A one-dimensional mixture of two Bose gases and one Fermi gas with contact repulsion

Spinless particles fill an infinite line, with ħ = 1, total density 1 and pair potentials λc δ(x − x′). We bound the ground-state energy per particle, E, at λ = 0.02, 0.1, 0.5 and 2.

Species | Density | Mass | c with A | c with B | c with C
A (boson) | 0.3 | 1 | 8 | 1 | 3
B (boson) | 0.1 | 1 | 1 | 3 | 1
C (fermion) | 0.6 | 5 | 3 | 1 | –

Bounds on E and e(γ) are rounded outwards (lower ones down, upper ones up). Gaps come from the printed numbers.

A Lieb–Liniger gas of density n, inverse mass μ and coupling g has the energy density μn³e(γ)/2, with γ = g/(μn). Here e rises from γ at weak coupling to π²/3, and is enclosed from its integral equation, at the unrounded γ. The lowest state of any symmetry is bosonic, so this is a lower bound for any set of species that share μ and g. Split H into such pieces, where the μ's of those that hold a species add to at most its 1/mass, and the g's of those that hold a pair to at most its λc. The pieces' energies add to a lower bound. Like fermions never meet, so their coupling counts as ∞.

λ | Piece | n | μ | g | γ | e(γ) ≥ | Energy
0.02 | ABC | 1 | 0.0053 | 0.02 | 3.77 | 1.536 | 0.00407
0.02 | AC | 0.9 | 0.0084 | 0.04 | 5.29 | 1.815 | 0.00556
0.02 | A | 0.3 | 0.9863 | 0.1 | 0.338 | 0.2619 | 0.00349
0.02 | B | 0.1 | 0.9947 | 0.04 | 0.402 | 0.3042 | 0.00015
0.02 | C | 0.6 | 0.1863 | ∞ | ∞ | 3.289 | 0.06618
So E ≥ 0.0794.
0.1 | ABC | 1 | 0.027 | 0.1 | 3.70 | 1.521 | 0.0205
0.1 | AC | 0.9 | 0.042 | 0.2 | 5.29 | 1.815 | 0.0278
0.1 | A | 0.3 | 0.931 | 0.5 | 1.79 | 0.9750 | 0.0123
0.1 | B | 0.1 | 0.973 | 0.2 | 2.06 | 1.069 | 0.0005
0.1 | C | 0.6 | 0.131 | ∞ | ∞ | 3.289 | 0.0465
So E ≥ 0.107.
0.5 | ABC | 1 | 0.082 | 0.5 | 6.10 | 1.931 | 0.0792
0.5 | AC | 0.9 | 0.118 | 1 | 9.42 | 2.267 | 0.0975
0.5 | A | 0.3 | 0.8 | 2.5 | 10.4 | 2.339 | 0.0253
0.5 | B | 0.1 | 0.918 | 1 | 10.9 | 2.370 | 0.0011
So E ≥ 0.203.
2 | ABC | 1 | 0.12 | 2 | 16.7 | 2.630 | 0.1578
2 | AC | 0.9 | 0.08 | 4 | 55.6 | 3.065 | 0.0894
2 | A | 0.3 | 0.8 | 10 | 41.7 | 2.996 | 0.0324
2 | B | 0.1 | 0.88 | 4 | 45.5 | 3.018 | 0.0013
So E ≥ 0.280.

From above, a group of species shares one Lieb–Liniger wavefunction, with μ averaged over its particles and g over its pairs. Groups that overlap are independent, and add the mean field λc n n′ for each two of their species. Separate domains divide the line; n is then the density inside one, and its energy is weighted by its share.

λ | Group | Domain (share) | n | μ | g | γ | e(γ) ≤ | Energy
0.02 | A | 1 (1) | 0.3 | 1 | 0.16 | 0.533 | 0.3863 | 0.00522
0.02 | B | 1 (1) | 0.1 | 1 | 0.06 | 0.600 | 0.4259 | 0.00021
0.02 | C | 1 (1) | 0.6 | 0.2 | ∞ | ∞ | 3.290 | 0.07106
Mean field adds 0.01260, so E ≤ 0.0891.
0.1 | A | 1 (1) | 0.3 | 1 | 0.8 | 2.67 | 1.261 | 0.0170
0.1 | B | 1 (1) | 0.1 | 1 | 0.3 | 3.00 | 1.353 | 0.0007
0.1 | C | 1 (1) | 0.6 | 0.2 | ∞ | ∞ | 3.290 | 0.0711
Mean field adds 0.0630, so E ≤ 0.152.
0.5 | A | 1 (0.41) | 30/41 | 1 | 4 | 5.47 | 1.843 | 0.1480
0.5 | B | 1 (0.41) | 10/41 | 1 | 1.5 | 6.15 | 1.939 | 0.0058
0.5 | C | 2 (0.59) | 60/59 | 0.2 | ∞ | ∞ | 3.290 | 0.2041
Mean field adds 0.0366, so E ≤ 0.395.
2 | A | 1 (0.47) | 30/47 | 1 | 16 | 25.1 | 2.825 | 0.1726
2 | B | 1 (0.47) | 10/47 | 1 | 6 | 28.2 | 2.871 | 0.0065
2 | C | 2 (0.53) | 60/53 | 0.2 | ∞ | ∞ | 3.290 | 0.2530
Mean field adds 0.1277, so E ≤ 0.560.

Method | λ = 0.02 | λ = 0.1 | λ = 0.5 | λ = 2
E ≥, pieces of one species (0.02 s per λ) | 0.0764 | 0.088 | 0.106 | 0.113
E ≥, pieces of up to two species (0.05 s) | 0.0792 | 0.106 | 0.192 | 0.264
E ≥, pieces of up to three species (0.06 s) | 0.0794 | 0.107 | 0.203 | 0.280
E ≤, all independent | 0.0891 | 0.152 | 0.422 | 1.374
E ≤, one group | 0.8554 | 0.856 | 0.856 | 0.856
E ≤, all apart | 0.1575 | 0.271 | 0.465 | 0.611
E ≤, best grouping | 0.0891 | 0.152 | 0.395 | 0.560
best gap/upper bound | 11% | 30% | 49% | 50%